Linear H₄³⁺ along a magnetic field of 1.2e9 T

Nuclei of charges 1, 1, 1 and 1 are fixed on the z axis at −0.45, −0.15, 0.15 and 0.45, at distances r₁, r₂, r₃ and r₄ from the electron. In atomic units the nonrelativistic electron has H = ½(p + A)² − 2500 − 1/r₁ − 1/r₂ − 1/r₃ − 1/r₄, with A = 2500(−y, x, 0), so B = 5000, and the lowest Landau level is at 0. In the 3D continuum, enclose E, the lowest level with L_z = 0.

Bounds, including those on constants and percentages, are rounded outwards (lower ones down, upper ones up), as are the least and greatest depths. Gaps and percentages come from the printed numbers.

A share 0.078 of p²/2 holds the united charge's level n = 1 at −8/0.078, and lowers the Landau level by 2500(1 − √0.922) ≈ 99.5, so E ≥ −203.

The Landau level n costs 5000n. Let Vₙ(z) be the attraction's element between levels 0 and n. A unit charge at the origin has V₀ = 50·g, with ζ = 50·|z| and g = √π exp(ζ²) erfc ζ. That peaks at √(2500π) ≤ 88.7, where (Vₙ/V₀)² = 1/4, 9/64 and 25/256 for n = 1, 2, 3, and falls as 1/|z| − 0.0002/|z|³. On n ≥ 1, a computed matrix norm gives 1/r ≤ 1.61n√B, so the attraction uses at most 4·1.61/√5000 ≤ 0.092 of those levels' cost. Completing the square on them puts E between the lowest levels of the 1D wells V₀ (of all the nuclei) and
  W = V₀ + Y/0.908,  Y = Σ Vₙχₙ over all n ≥ 1.
Freezing z gives χₙ = Vₙ/(5000n), and Schur's test allows the smoothed χₙ = (5000n + ½p_z²)⁻¹Vₙ. The table's Y is summed from unrounded Vₙ.
z | axial attraction | V₀ | V₁ | V₂ | frozen Y | smoothed Y
0 | 17.8 | 17.7 | 0.117 | 0.0028 | 2.7e-6 | 2.9e-6
0.15 | ∞ | 96.9 | 44.3 | 33 | 0.69 | 0.35
0.3 | 16.9 | 16.8 | 0.115 | 0.0028 | 2.7e-6 | 2.8e-6
0.45 | ∞ | 94.7 | 44.3 | 33 | 0.69 | 0.35
0.455 | 206 | 74.3 | 25.9 | 16 | 0.18 | 0.14
0.46 | 106 | 60.5 | 15.9 | 8.3 | 0.060 | 0.064
0.47 | 55.8 | 43.7 | 6.85 | 2.5 | 0.010 | 0.014
0.49 | 30.6 | 28.2 | 1.86 | 0.36 | 7.0e-4 | 0.0011
0.55 | 14.9 | 14.7 | 0.183 | 0.0092 | 6.7e-6 | 7.7e-6
0.85 | 5.70 | 5.69 | 0.00397 | 1.2e-5 | 3.2e-9 | 3.2e-9

The nodes of u″ = −q²u, q² = 2(depth + ε), count the levels below ε. Take ε = −41.4 with the frozen W's greatest depth in each step, and ε = −20.9 with V₀'s least. Start from u′(0) = 0, by symmetry, and carry q and u′/u unrounded.
z | greatest | q | final u′/u | least | q | final u′/u
0 to 0.09 | 24.7 | 5.78i | 2.76 | 17.6 | 2.57i | 0.584
0.09 to 0.13 | 46.4 | 3.16 | 2.12 | 24.6 | 2.72 | 0.280
0.13 to 0.14 | 63.1 | 6.59 | 1.65 | 46.2 | 7.11 | −0.226
0.14 to 0.16 | 97.8 | 10.6 | −0.616 | 62.8 | 9.15 | −1.93
0.16 to 0.17 | 63.1 | 6.59 | −1.06 | 46.1 | 7.10 | −2.48
0.17 to 0.21 | 46.3 | 3.13 | −1.52 | 24.2 | 2.57 | −3.05
0.21 to 0.34 | 24.4 | 5.83i | 2.66 | 16.7 | 2.90i | −3.24
0.34 to 0.42 | 35.2 | 3.52i | 3.00 | 17.4 | 2.65i | −3.60
0.42 to 0.45 | 95.5 | 10.4 | −0.323 | 35 | 5.31 | −5.00
0.45 to 0.49 | 95.5 | 10.4 | −4.99 | 28.1 | 3.79 | −6.99
Beyond 0.49 the depths 28.3 and 0 add a node if u′/u < −5.12 and −6.47. With 0 and 1 nodes in z > 0, −41.4 ≤ E ≤ −20.9.

With fine steps, and χ₁ to χ_N smoothed and used in the trial f(z)(|0⟩ + Σχₙ|n⟩):
N | lower | upper | gap/binding | seconds
0 | −27.393 | −27.366 | 0.099% | 0.9
1 | −27.389 | −27.378 | 0.040% | 0.9
3 | −27.3877 | −27.3819 | 0.021% | 0.9
10 | −27.3873 | −27.3831 | 0.015% | 0.9
40 | −27.3872 | −27.3833 | 0.014% | 0.9
Relative gaps use the electron's binding energy at the best upper bound, 27.3833, or about 745 eV. The adiabatic approximation, which keeps V₀ alone, has its level between −27.3686 and −27.3669. So the fine steps account for a gap of at most 0.0063%, and that approximation misses between 0.053% and 0.075% of the binding. The binding energy is overstated 7.4 times by the shared kinetic energy.

The adiabatic state has ⟨V₀⟩ ≈ 30.1 and √⟨z²⟩ ≈ 0.267 (uncertified), and rms distance from the axis √(2/5000) ≈ 0.0200.

At spacing R the nuclei repel with (13/3)/R:
R | E from | to | total from | to
0.075 | −57.780 | −57.769 | −0.003 | 0.009
0.15 | −41.283 | −41.276 | −12.395 | −12.387
0.225 | −32.637 | −32.631 | −13.378 | −13.371
0.3 | −27.388 | −27.383 | −12.944 | −12.938
0.45 | −21.436 | −21.432 | −11.807 | −11.802
0.6 | −18.278 | −18.274 | −11.056 | −11.051
1.2 | −14.139 | −14.136 | −10.528 | −10.524
So among equal spacings the total has a local minimum between R = 0.15 and 0.3. A lone H with L_z = 0 has its lowest level between −11.875 and −11.872, so at R = 0.225 the ion lies at least 1.49 below that and distant bare nuclei. The loss of a single nucleus isn't tested.